Metropolis dynamics of an Ising chain with second-neighbour coupling

Each site of an infinite chain has a spin + or −. A configuration's weight has a factor 1/2 for each pair of equal neighbours, 3/2 for each equal pair at distance 2 and 2 for each + spin. Each site flips at the rate min(1, new weight/old weight). Bound the generator's gap Δ in equilibrium.

All bounds are rounded outwards (lower ones down, upper ones up), and the certificate's g − Σa is rounded down. The percentage width comes from the printed bounds, as does the percentage after “at least”, which is rounded down.

Minus the generator is H = Σhᵢ, where hᵢ flips site i (the dot), and is a projector times the sum g of its two rates:
context | + → − | − → + | g
++·++ | 8/9 | 1 | 17/9
++·+− −+·++ | 1 | 1/2 | 3/2
++·−+ +−·++ | 2/9 | 1 | 11/9
++·−− +−·+− −+·−+ −−·++ | 1/2 | 1 | 3/2
+−·−+ | 1/18 | 1 | 19/18
+−·−− −−·−+ | 1/8 | 1 | 9/8
−+·+− | 1 | 2/9 | 11/9
−+·−− −−·+− | 1 | 8/9 | 17/9
−−·−− | 9/32 | 1 | 41/32

Path coupling gives Δ ≥ κ if a one-site difference between two copies always heals faster, by κ, than it spreads. It spreads to a neighbour at the difference of that neighbour's two flip rates. The worst contexts, one for each net rate:
context | healing rate | spreading rates at offsets −2,−1,1,2 | net
−−+−·−+−− | 19/18 | 5/32, 2/3, 2/3, 5/32 | −85/144
+−+−·−++− | 19/18 | 5/72, 2/3, 1/2, 1/2 | −49/72
+++−·−++− | 19/18 | 5/18, 1/2, 1/2, 1/2 | −13/18
−++−·−+−− | 19/18 | 1/2, 1/2, 2/3, 5/32 | −221/288
−++−·−++− | 19/18 | 1/2, 1/2, 1/2, 1/2 | −17/18
So it fails.

On 2 free sites (in parentheses) between fixed ones, the slowest blocks of H are
++(++,+−,−+,−−)−+ (and 1 more with this spectrum): [[22,−4,−18,0], [−18,27,0,−9], [−9,0,10,−1], [0,−18,−18,36]]/18, characteristic polynomial x(162x³ − 855x² + 1397x − 705), eigenvalues 0, 1.01, 1.65, 2.62
+−(++,+−,−+,−−)+− (and 1 more with this spectrum): [[22,−18,−4,0], [−4,5,0,−1], [−18,0,36,−18], [0,−18,−16,34]]/18, characteristic polynomial x(1458x³ − 7857x² + 12483x − 6020), eigenvalues 0, 0.951, 1.46, 2.98
−+(++,+−,−+,−−)+−: [[4,−2,−2,0], [−1,2,0,−1], [−1,0,2,−1], [0,−2,−2,4]]/2, eigenvalues 0, 1, 2, 3
−+(++,+−,−+,−−)−− (and 1 more with this spectrum): [[108,−36,−72,0], [−72,144,0,−72], [−16,0,25,−9], [0,−64,−72,136]]/72, characteristic polynomial x(1296x³ − 7434x² + 12631x − 6405), eigenvalues 0, 0.952, 1.66, 3.12

On 3 free sites, the slowest blocks of H are
−+(+++,++−,+−+,+−−,−++,−+−,−−+,−−−)−− (and 1 more with this spectrum): [[720,−144,−288,0,−288,0,0,0], [−288,720,0,−144,0,−288,0,0], [−144,0,324,−36,0,0,−144,0], [0,−288,−288,864,0,0,0,−288], [−144,0,0,0,576,−288,−144,0], [0,−64,0,0,−256,356,0,−36], [0,0,−288,0,−288,0,657,−81], [0,0,0,−256,0,−288,−288,832]]/288, eigenvalues 0, 0.748, 1.72, 1.92, 2.19, …
−−(+++,++−,+−+,+−−,−++,−+−,−−+,−−−)−−: [[576,−144,−288,0,−144,0,0,0], [−288,864,0,−288,0,−288,0,0], [−64,0,136,−36,0,0,−36,0], [0,−256,−288,625,0,0,0,−81], [−288,0,0,0,864,−288,−288,0], [0,−256,0,0,−256,593,0,−81], [0,0,−288,0,−256,0,625,−81], [0,0,0,−288,0,−288,−288,864]]/288, eigenvalues 0, 0.739, 1.55, 1.85, 2.22, …

A short certificate, checked exactly, is M = 0.5{h₁,h₂} + 0.5{h₂,h₃} + {h₁,h₃} + ΣᵢΣ_P aᵢ(P) g(P) Pᵢ ≥ 0, where h = Σg(P) P, with one projector P for each context:
context | g | a₁, a₂, a₃ | g − Σa
++·++ | 17/9 | 0.52, 0.6, 0.53 | 0.238
++·+− | 3/2 | 0.52, 0.33, 0.42 | 0.23
++·−+ | 11/9 | 0.4, 0.3, 0.29 | 0.232
++·−−, −−·++ | 3/2 | 0.2, 0.8, 0.27 | 0.23
+−·++ | 11/9 | 0.3, 0.3, 0.39 | 0.232
+−·+− | 3/2 | 0.45, 0.46, 0.36 | 0.23
+−·−+ | 19/18 | 0.33, 0.2, 0.29 | 0.235
+−·−− | 9/8 | 0.45, 0, 0.44 | 0.235
−+·++ | 3/2 | 0.42, 0.33, 0.52 | 0.23
−+·+− | 11/9 | 0.4, 0.12, 0.47 | 0.232
−+·−+ | 3/2 | 0.35, 0.45, 0.47 | 0.23
−+·−− | 17/9 | 0.04, 0.6, 1.01 | 0.238
−−·+− | 17/9 | 1.05, 0.6, 0 | 0.238
−−·−+ | 9/8 | 0.4, 0, 0.49 | 0.235
−−·−− | 41/32 | 0.55, 0, 0.5 | 0.23125
The anticommutators have total weight 1 at each distance up to 2, as in H², and farther terms commute and have products ≥ 0. So the translates of M add up to at most H² − 0.23H, and Δ ≥ 0.23.

The transfer matrix on ++, +−, −+, −− is [[6,4,0,0], [0,0,12,2], [4,6,0,0], [0,0,8,3]]/4. From 16x⁴ − 36x³ − 54x² + 90x − 25 = 0 its top eigenvalue is 2.809, with left vector (1, 1.055, 1.309, 0.2562) and right (1, 1.309, 1.055, 1.025). Unrounded, these give P(+++) = 0.133, P(++−) = 0.116, P(+−+) = 0.295, P(+−−) = 0.0478, P(−++) = 0.116, P(−+−) = 0.227, P(−−+) = 0.0478, P(−−−) = 0.0174.

Upper bounds. A test function Σₓe^(ikx)uₓ gives Δ ≤ f/S, its Dirichlet form over its variance, per site. Below, [w] is 1 where the string w occurs and 0 elsewhere. For u = spin at k = π, f sums probability × rate × |change|² over one direction of each move that contributes: ++(−→+)++ 0.03363 × 1 × 4; ++(−→+)+− 0.06603 × 1/2 × 4; ++(−→+)− 0.01613 × 1 × 4; −+(−→+)++ 0.06603 × 1/2 × 4; −+(−→+)+− 0.1297 × 2/9 × 4; −+(−→+)−+ 0.02322 × 1 × 4; −+(−→+)−− 0.008458 × 8/9 × 4; −(−→+)− 0.01741 × 1 × 4; +−(−→+)+ 0.03505 × 1 × 4; −−(−→+)++ 0.004307 × 1 × 4; −−(−→+)+− 0.008458 × 8/9 × 4. S is the Fourier sum of the covariances at all distances, and both come from unrounded values. The best few distinct bounds from each length of string, with k the best multiple of π/2 or π/3 for each u:
u | mean | covariance at distance 0, 1, … | k | S | f | Δ ≤
spin | 0.183 | 0.966, −0.406, 0.312 | π | 3.38 | 0.959 | 0.284
[++] | 0.248 | 0.187, 0.0709, 0.00911 | 0 | 0.367 | 0.608 | 1.66
[+−] | 0.343 | 0.225, −0.118, 0.0779 | π | 0.876 | 0.333 | 0.381
[+−+] | 0.295 | 0.208, −0.0872, 0.0812 | π | 0.801 | 0.243 | 0.304
[−+−] | 0.227 | 0.176, −0.0517, 0.0780 | π | 0.645 | 0.260 | 0.404
[+−+−] | 0.196 | 0.157, −0.0383, 0.0733, −0.0383 | π | 0.5920 | 0.2744 | 0.464
Optimizing u on 3, 4, 5, 7, 9 sites (4, 8, 16, 64, 256 parameters, 0.4 s) gives Δ ≤ 0.2810, 0.2808, 0.2805, 0.2805, 0.2805 at k = π.

Lower bounds. Let εₘ be the least nonzero level of m consecutive terms with the worst fixed boundary. Terms more than 2 apart commute, so their products are ≥ 0, and ‖h‖ ≤ 17/9. Squaring the block and adding its translates, as Knabe did, then gives Δ ≥ (mεₘ − 2² × 17/9)/(m − 2), which no length below makes positive. More flexibly, a semidefinite program makes Σᵢⱼhᵢhⱼ/(m − |i − j|) − γΣhᵢ/m + Y⊗1 − 1⊗Y ≥ 0 on the block, where Y acts on the excited states of m − 1 terms, within each class of strings that they connect. Over all translates Y cancels and only distant products are missing, so H² ≥ γH and Δ ≥ γ.
m | largest matrix | εₘ ≥ | that boundary | unknowns in Y | γ | seconds
3 | 8 | 0.7385 | −−…−− | 96 | 0.248 | 0.07
4 | 16 | 0.5884 | −−…−− | 448 | 0.2747 | 0.2
5 | 32 | 0.5100 | −−…−− | 1920 | 0.2767 | 2
6 | 64 | 0.4513 | −−…−− | – | not run | 0.03
7 | 128 | 0.4189 | −−…−− | – | not run | 0.1
8 | 256 | 0.3910 | −−…−− | – | not run | 0.5

What mattered at m = 5. Each version of that inequality is limited by a worst block state (uncertified), whose products at distance 0, 1, … add up to about the best γ, in units of its energy. With Y = 0 it has 12, 22, 32, 22, 12% of its energy on successive terms (averaged over degenerate states), whereas Y forces equal shares.
version | % of its energy in the leading contexts | products by distance | γ
Y = 0 | ++·++: 15, ++·+−: 14, −+·++: 14, +−·+−: 8, the rest: 49 | 1.504, −0.857, −0.492, 0.002, 0.001 | 0.157
no products beyond distance 2 | ++·+−: 15, −+·++: 15, ++·++: 13, +−·+−: 11, the rest: 46 | 1.470, −0.759, −0.438 | 0.2736
full | ++·+−: 15, −+·++: 15, ++·++: 13, +−·+−: 12, the rest: 45 | 1.473, −0.761, −0.437, 0.001, 0.001 | 0.2767

So 0.2767 ≤ Δ ≤ 0.2805, a width of 1.4% of the upper bound. The level ε₈ exceeds Δ by at least 39%.